Relaxation rate of a facilitated spin chain

In equilibrium the sites of an infinite chain independently hold 0 or 1, with probabilities 1/5 and 4/5. Site i is redrawn at rate 1 if at least one of the sets {i − 1}, {i + 1} and {i + 2} holds only 1's, and is frozen otherwise. Bound the generator's gap Δ.

All bounds are rounded outwards (lower ones down, upper ones up). The percentage width comes from the printed bounds.

Minus the generator is H = Σhᵢ, where hᵢ = g(1 − average over site i), and the rate g depends on the context, which is written with a dot for that site. A site with 11 on its right is always mobile, so that string can spread to free any site, and only constants are invariant.

On 2 free sites (in parentheses) between fixed ones, the nonzero blocks of H are
0(00,01,10,11)01 (and 1 more with this spectrum): [[4,−4,0,0], [−1,5,0,−4], [0,0,4,−4], [0,−1,−1,2]]/5, characteristic polynomial x(x − 1)(5x² − 10x + 4), eigenvalues 0, (5 − √5)/5, 1, (5 + √5)/5
0(00,01,10,11)10 (and 4 more with this spectrum): [[8,−4,−4,0], [−1,5,0,−4], [−1,0,5,−4], [0,−1,−1,2]]/5, eigenvalues 0, 1 (×2), 2
0(01,10,11)00: [[4,0,−4], [0,4,−4], [−1,−1,2]]/5, eigenvalues 0, 4/5, 6/5

On 3 free sites, the slowest blocks of H are
0(001,010,011,100,101,110,111)00: [[8,0,−4,0,−4,0,0], [0,8,−4,0,0,−4,0], [−1,−1,6,0,0,0,−4], [0,0,0,4,0,−4,0], [−1,0,0,0,5,0,−4], [0,−1,0,−1,0,6,−4], [0,0,−1,0,−1,−1,3]]/5, characteristic polynomial x(25x² − 70x + 44)(625x⁴ − 3250x³ + 5875x² − 4370x + 1116), eigenvalues 0, 0.565, (7 − √5)/5, 1.03, 1.37, …
1(000,001,010,011,100,101,110,111)00: [[4,0,0,0,−4,0,0,0], [0,8,0,−4,0,−4,0,0], [0,0,8,−4,0,0,−4,0], [0,−1,−1,6,0,0,0,−4], [−1,0,0,0,5,0,−4,0], [0,−1,0,0,0,5,0,−4], [0,0,−1,0,−1,0,6,−4], [0,0,0,−1,0,−1,−1,3]]/5, characteristic polynomial x(x − 1)(625x⁶ − 5000x⁵ + 15975x⁴ − 25940x³ + 22400x² − 9640x + 1584), eigenvalues 0, 0.420, 0.852, 1, 1.14, …

A short certificate, checked exactly, is M = {h₂,h₃} + {h₁,h₃} + ΣᵢΣ_P aᵢ(P) Pᵢ ≥ 0, where h = ΣP, with one projector P for each context:
context | a₁, a₂, a₃ | 1 − Σa
0·01 | 0.5, −0.3, 0.59 | 0.21
0·10 | −0.6, 1, 0.39 | 0.21
0·11 | 0.7, 0.1, −0.01 | 0.21
1·00 | 0.01, 0.4, 0.38 | 0.21
1·01 | 0.6, 0.2, −0.01 | 0.21
1·10 | −0.5, 1.35, −0.06 | 0.21
1·11 | 0.8, −0.02, 0.01 | 0.21
The anticommutators have total weight 1 at each distance up to 2, as in H², and farther terms commute and have products ≥ 0. So the translates of M add up to at most H² − 0.21H, and Δ ≥ 0.21.

Upper bounds. A test function Σₓe^(ikx)uₓ gives Δ ≤ f/S, its Dirichlet form over its variance, per site. Below, [w] is 1 where the string w occurs and 0 elsewhere. For u = [0] at k = 0, f sums probability × rate × |change|² over one direction of each move that contributes: (1→0)1 16/25 × 1/5 × 1; 0(1→0)01 16/625 × 1/5 × 1; 1(1→0)0 16/125 × 1/5 × 1. S is the Fourier sum of the covariances at all distances, and both come from unrounded values. The best few distinct bounds from each length of string, with k the best multiple of π/2 or π/3 for each u:
u | mean | covariance at distance 0, 1, … | k | S | f | Δ ≤
[0] | 1/5 | 4/25 | 0 | 4/25 | 496/3125 | 124/125
[01] | 4/25 | 84/625, −16/625 | π | 116/625 | 656/3125 | 164/145
[11] | 16/25 | 144/625, 64/625 | 0 | 272/625 | 288/625 | 18/17
[101] | 16/125 | 0.112, −256/15625, 64/15625 | π | 2384/15625 | 2512/15625 | 157/149
[111] | 64/125 | 0.250, 0.147, 0.0655 | 0 | 2112/3125 | 11968/15625 | 17/15
[1111] | 256/625 | 0.242, 0.160, 0.0944, 0.0419 | 0 | 0.834 | 1.01 | 1.22
[11111] | 1024/3125 | 0.220, 0.155, 0.102, 0.0604, … | 0 | 0.909 | 1.19 | 1.31
[111111] | 0.262 | 0.193, 0.141, 0.0991, 0.0655, … | 0 | 223678464/244140625 | 313417728/244140625 | 234/167
Optimizing u on 2, 3, 7, 9 sites (2, 4, 64, 256 parameters, 0.4 s) gives Δ ≤ 0.991, 0.987, 0.962, 0.959 at k = 0.

Lower bounds. Let εₘ be the least nonzero level of m consecutive terms with the worst fixed boundary. Terms more than 2 apart commute, so their products are ≥ 0, and ‖h‖ ≤ 1. Squaring the block and adding its translates, as Knabe did, then gives Δ ≥ (mεₘ − 2²)/(m − 2), which no length below makes positive. More flexibly, a semidefinite program makes Σᵢⱼhᵢhⱼ/(m − |i − j|) − γΣhᵢ/m + Y⊗1 − 1⊗Y ≥ 0 on the block, where Y acts on the excited states of m − 1 terms, within each class of strings that they connect. Over all translates Y cancels and only distant products are missing, so H² ≥ γH and Δ ≥ γ.
m | largest matrix | εₘ ≥ | that boundary | unknowns in Y | γ | seconds
3 | 8 | 0.4198 | 1…00 | 45 | 0.233 | 0.05
4 | 16 | 0.3565 | 1…00 | 217 | 0.237 | 0.08
5 | 32 | 0.3216 | 1…00 | 945 | 0.237 | 0.4
6 | 64 | 0.3003 | 1…00 | 3937 | 0.237 | 10
7 | 128 | 0.2862 | 1…00 | – | not run | 0.06
8 | 256 | 0.2764 | 1…00 | – | not run | 0.2

What mattered at m = 5. Each version of that inequality is limited by a worst block state (uncertified), whose products at distance 0, 1, … add up to about the best γ, in units of its energy. With Y = 0 it has 10, 26, 32, 24, 8% of its energy on successive terms, whereas Y forces equal shares.
version | % of its energy in the leading contexts | products by distance | γ
Y = 0 | 1·00: 98, 1·10: 2, the rest: <1 | 1.000, −0.865, 0.024, 0.001, ≈0 | 0.159
no products beyond distance 2 | 1·00: 97, 1·10: 2, the rest: 1 | 1.000, −0.787, 0.022 | 0.235
full | 1·00: 98, 1·10: 2, the rest: <1 | 1.000, −0.786, 0.023, 0.001, 0.0001 | 0.237

So 0.237 ≤ Δ ≤ 0.959, a width of 75% of the upper bound.